A spin glass with unequal bonds on the honeycomb lattice, repeating every 24 sites

The infinite honeycomb lattice consists of the integer points (x, y) with x − y not divisible by 3, with metric R² = x² + xy + y². Spins σ = ±1 have H = −Σ J σσ′, with bonds on the pairs at R² = 1. The couplings have periods (4,4) and (−3,6). A cell's sites are a (1,0), b (0,1), c (2,1), d (0,2), e (1,2), f (3,2), g (−1,3), h (1,3), i (2,3), j (4,3), k (−1,4), l (0,4), m (2,4), n (3,4), o (−2,5), p (0,5), q (1,5), r (3,5), s (−1,6), t (1,6), u (2,6), v (0,7), w (2,7), x (1,8). Two letters name a bond, which may cross into the next cell. Unless listed, J = 1.

Sample 1: J = −1 on ao, eh, hl, jx; J = −2 on as, jo, mn, tv, uw; J = 2 on br, fx, hi, jn, lp, nr, ps; J = −3 on cv, gw; J = 3 on cs, de, dg, fi.
Sample 2: J = −1 on cv, mq, nr, ps; J = 2 on ab, de, kl, pq, qt; J = 3 on ao, as, bd, ce, gw, hi, im, jn, mn, tu, tv.
Sample 3: J = −1 on as, fi, jo, qt; J = −2 on ru; J = 2 on ab, ce, cs, fv, gw, ko, pq; J = −3 on br, hi; J = 3 on cv, gk, hl, jx, uw, wx.
Sample 4: J = −1 on br, jn, ru; J = −2 on pq, tu; J = 2 on as, cv, dg, eh, gk, hl, ko; J = −3 on gw; J = 3 on bd, ps, wx.

Bound each sample's ground-state energy per cell, E₀, over all configurations of the infinite lattice.

Per cell, E = −S + 2W, where S is the sum of the strengths |J|, and W is that sum over the broken (positive) terms. A loop with a negative product of J is frustrated: it must break a bond. If such loops are weighted so that those through each term add to at most its strength, their total weight is at most W. Those tried here repeat no letter, and loops must close in the infinite lattice.

Sample 1 has S = 60. Its shortest candidates have 6 terms (abdecs, gkojxw, himqpl, mnrutq), and the best weights give W ≥ 3. Breaking ab, gk, mq in every cell would pay for these, but gives aojnrbdecs no break. Allowing up to 10, 12 terms (26, 46 candidates) gives 23/6, 4.
The certificate puts weight 1 on gkojxw, himqpl, abdehifvcs, aojnruwgdecs. So E₀ ≥ −60 + 2·4 = −52.
Setting σ = −1 only on f, h, i, m, o, v, w, x breaks as, ko, mq, so W = 4 and E₀ = −52. The shortest loops proved 75% of W. A ground state can break terms with spare strength only at zero density, and here these are br, cs, cv, de, dg, fi, fx, gw, jn, kl, lp, mn, nr, ps, qt, tu, tv, uw.

Sample 2 has S = 63. Its shortest candidates have 6 terms (abrnjo, aoklps, cehifv, himqpl), and the best weights give W ≥ 3. Breaking br, cv, lp in every cell would pay for these, but gives abdgwurnjo no break. Allowing up to 10, 12 terms (22, 34 candidates) gives 23/6, 4.
The certificate puts weight 1/2 on aoklps, abrnjo, himqpl, abrnjxwgko, cehifvtqps, cedgklhifv, abdgwutqmnjo, cehimnjxwutv. So E₀ ≥ −63 + 2·4 = −55.
Setting σ = +1 on the whole cell breaks cv, mq, nr, ps, so W = 4 and E₀ = −55. The shortest loops proved 75% of W. Strength is spare on ab, ao, as, bd, ce, cs, de, fx, gw, hi, im, jn, kl, mn, pq, qt, ru, tu, tv.

Sample 3 has S = 60. Its shortest candidates have 6 terms (abdecs, aoklps, cspqtv, fimnjx, gkojxw, himqpl), and the best weights give W ≥ 4. Breaking bd, im, jo, ps in every cell would pay for these, but gives abrnjxwgko no break. Allowing up to 10 terms (26 candidates) gives 5.
The certificate puts weight 1 on abdecs, cspqtv, gkojxw, himqpl, abrnjxwgko. So E₀ ≥ −60 + 2·5 = −50.
Setting σ = +1 only on i, m, n, r breaks as, jn, jo, mq, qt, so W = 5 and E₀ = −50. The shortest loops proved 80% of W. Strength is spare on br, ce, cv, dg, eh, fi, fv, fx, gk, hi, hl, jx, kl, mn, ru, tu, uw, wx.

Sample 4 has S = 53. Its shortest candidates have 6 terms (bdgwur, cspqtv, fimnjx, fvtuwx, gkojxw, himqpl), and the best weights give W ≥ 4.
The certificate puts weight 1 on bdgwur, cspqtv, gkojxw, himqpl. So E₀ ≥ −53 + 2·4 = −45.
Setting σ = +1 only on j, u, and reversing all spins with each step of (4,4), breaks jx, pq, uw, so W = 4 and E₀ = −45. Strength is spare on ab, ao, as, bd, ce, cv, de, dg, eh, fi, fv, fx, gk, gw, hl, jn, kl, ko, mn, nr, ps, tu, wx.

All this took 0.3 s.